Rotating before bounding: seven Pauli strings on four qubits

Each site has a spin ½ with Pauli matrices X, Y, Z, and a string is a product of these. Enclose the lowest eigenvalue E₀ of
  (a) H = X₁Y₂ + X₂X₃ − Y₃Z₄ + Z₁X₂X₃ + Z₁Y₂X₄ − X₁X₃X₄ + Y₁X₃X₄
  (b) H = 2X₁Y₂ + X₂X₃ + Y₃Z₄ − Z₁X₂X₃ − Z₁Y₂X₄ − 2X₁X₃X₄ + 2Y₁X₃X₄

Bounds, including intermediate ones, are rounded outwards (lower ones down, upper ones up). Percentages come from the rounded numbers as printed.

(a) A sum Σ aP of mutually anticommuting strings squares to Σ a², so it is at least −√(Σ a²). Splitting the terms into such groups,
  X₂X₃ − Y₃Z₄ ≥ −√(1 + 1) = −√2
  Z₁X₂X₃ + Z₁Y₂X₄ − X₁X₃X₄ + Y₁X₃X₄ ≥ −√(1 + 1 + 1 + 1) = −2
  X₁Y₂ ≥ −1
and E₀ ≥ −3 − √2 ≥ −4.4143.

A unitary U = exp(iθG/2) keeps the spectrum but changes this bound, so G and θ can be chosen to improve it. A string P that anticommutes with G becomes U†PU = cP + i·sPG, where c = cos θ and s = sin θ. G = Z₁Y₂X₃X₄ with c = 0.6, s = −0.8 sends
  X₁Y₂ → 0.6X₁Y₂ − 0.8Y₁X₃X₄, X₂X₃ → 0.6X₂X₃ + 0.8Z₁Z₂X₄, Z₁X₂X₃ → 0.6Z₁X₂X₃ + 0.8Z₂X₄, −X₁X₃X₄ → −0.6X₁X₃X₄ + 0.8Y₁Y₂, Y₁X₃X₄ → 0.6Y₁X₃X₄ + 0.8X₁Y₂
and gives H′ = 1.4X₁Y₂ − 0.2Y₁X₃X₄ + 0.6X₂X₃ + 0.8Z₁Z₂X₄ − Y₃Z₄ + 0.6Z₁X₂X₃ + 0.8Z₂X₄ + Z₁Y₂X₄ − 0.6X₁X₃X₄ + 0.8Y₁Y₂.
G = Z₁Z₂Y₃Y₄ with c = 0.6, s = 0.8 sends
  −0.2Y₁X₃X₄ → −0.12Y₁X₃X₄ − 0.16X₁Z₂Z₃Z₄, 0.8Z₁Z₂X₄ → 0.48Z₁Z₂X₄ − 0.64Y₃Z₄, −Y₃Z₄ → −0.6Y₃Z₄ − 0.8Z₁Z₂X₄, 0.8Z₂X₄ → 0.48Z₂X₄ − 0.64Z₁Y₃Z₄, −0.6X₁X₃X₄ → −0.36X₁X₃X₄ + 0.48Y₁Z₂Z₃Z₄
and gives H″ = 1.4X₁Y₂ − 0.12Y₁X₃X₄ − 0.16X₁Z₂Z₃Z₄ + 0.6X₂X₃ − 0.32Z₁Z₂X₄ − 1.24Y₃Z₄ + 0.6Z₁X₂X₃ + 0.48Z₂X₄ − 0.64Z₁Y₃Z₄ + Z₁Y₂X₄ − 0.36X₁X₃X₄ + 0.48Y₁Z₂Z₃Z₄ + 0.8Y₁Y₂.

Grouping again,
  1.4X₁Y₂ + 0.8Y₁Y₂ + 0.6X₂X₃ + 0.48Z₂X₄ + Z₁Y₂X₄ − 0.64Z₁Y₃Z₄ ≥ −2.145
  0.6Z₁X₂X₃ − 0.16X₁Z₂Z₃Z₄ + 0.48Y₁Z₂Z₃Z₄ − 1.24Y₃Z₄ ≥ −1.468
  −0.32Z₁Z₂X₄ − 0.36X₁X₃X₄ − 0.12Y₁X₃X₄ ≥ −0.497
so E₀ ≥ −4.11.

For an upper bound, use the original H and start from the uniform mixture with X₁Y₂ = −1, X₁X₃X₄ = Y₃Z₄ = 1. Apply U in turn for
  G = Z₁, c₁ = 15/17, s₁ = 8/17
  G = X₂Z₃Z₄, c₂ = 15/17, s₂ = −8/17
  G = Y₁X₂X₄, c₃ = 15/17, s₃ = −8/17
  G = Y₁X₄, c₄ = 24/25, s₄ = 7/25
Only products of the fixed strings have nonzero means in the starting state, so ⟨X₁Y₂⟩ = −c₁c₂c₄ = −216/289, ⟨X₂X₃⟩ = s₂ = −8/17, ⟨Y₃Z₄⟩ = c₂c₃c₄ = 216/289, ⟨Z₁X₂X₃⟩ = c₁s₃c₄ = −576/1445, ⟨Z₁Y₂X₄⟩ = −c₁c₂s₄ = −63/289, ⟨X₁X₃X₄⟩ = c₁c₃c₄ = 216/289, ⟨Y₁X₃X₄⟩ = −s₁ = −8/17. This gives ⟨H⟩ = −216/289 − 8/17 − 216/289 − 576/1445 − 63/289 − 216/289 − 8/17 = −19/5 = −3.8.

Hence −4.11 ≤ E₀ ≤ −3.8, a gap of 8.2% of the trial energy's depth below the spectrum's mean (at 0). Numerically (uncertified) E₀ ≈ −3.8549, so the lower bound has 82% of the slack.

(b) Grouping the terms,
  2X₁Y₂ + X₂X₃ ≥ −√(4 + 1) = −√5
  −Z₁X₂X₃ − Z₁Y₂X₄ − 2X₁X₃X₄ + 2Y₁X₃X₄ ≥ −√(1 + 1 + 4 + 4) = −√10
  Y₃Z₄ ≥ −1
and E₀ ≥ −1 − √5 − √10 ≥ −6.3984.

G = Z₁Y₂X₃X₄ with c = 0.6, s = −0.8 sends
  2X₁Y₂ → 1.2X₁Y₂ − 1.6Y₁X₃X₄, X₂X₃ → 0.6X₂X₃ + 0.8Z₁Z₂X₄, −Z₁X₂X₃ → −0.6Z₁X₂X₃ − 0.8Z₂X₄, −2X₁X₃X₄ → −1.2X₁X₃X₄ + 1.6Y₁Y₂, 2Y₁X₃X₄ → 1.2Y₁X₃X₄ + 1.6X₁Y₂
and gives H′ = 2.8X₁Y₂ − 0.4Y₁X₃X₄ + 0.6X₂X₃ + 0.8Z₁Z₂X₄ + Y₃Z₄ − 0.6Z₁X₂X₃ − 0.8Z₂X₄ − Z₁Y₂X₄ − 1.2X₁X₃X₄ + 1.6Y₁Y₂.

Grouping again,
  2.8X₁Y₂ + 1.6Y₁Y₂ + 0.6X₂X₃ − 0.8Z₂X₄ − Z₁Y₂X₄ ≥ −3.522
  −0.6Z₁X₂X₃ + 0.8Z₁Z₂X₄ − 1.2X₁X₃X₄ − 0.4Y₁X₃X₄ ≥ −1.613
  Y₃Z₄ ≥ −1
so E₀ ≥ −6.135.

For an upper bound, use the original H and start from the uniform mixture with X₁Y₂ = Y₃Z₄ = −1, X₁X₃X₄ = 1. Apply U in turn for
  G = Z₁, c₁ = 15/17, s₁ = 8/17
  G = X₂Z₃Z₄, c₂ = 12/13, s₂ = 5/13
  G = Y₁X₂X₄, c₃ = 24/25, s₃ = 7/25
  G = Y₁Y₂X₃, c₄ = 40/41, s₄ = 9/41
Then ⟨X₁Y₂⟩ = −c₁c₂c₄ = −7200/9061, ⟨X₂X₃⟩ = −s₂c₄ = −200/533, ⟨Y₃Z₄⟩ = −c₂c₃c₄ = −2304/2665, ⟨Z₁X₂X₃⟩ = c₁s₃ = 21/85, ⟨Z₁Y₂X₄⟩ = c₁c₃s₄ = 648/3485, ⟨X₁X₃X₄⟩ = c₁c₃c₄ = 576/697, ⟨Y₁X₃X₄⟩ = −s₁ = −8/17. This gives ⟨H⟩ = 2·(−7200/9061) − 200/533 − 2304/2665 − 21/85 − 648/3485 − 2·(576/697) + 2·(−8/17) ≤ −5.8559.

Hence −6.135 ≤ E₀ ≤ −5.8559, a gap of 4.8% of the trial energy's depth below the spectrum's mean (at 0). Numerically E₀ ≈ −5.8909, so the lower bound has 87% of the slack.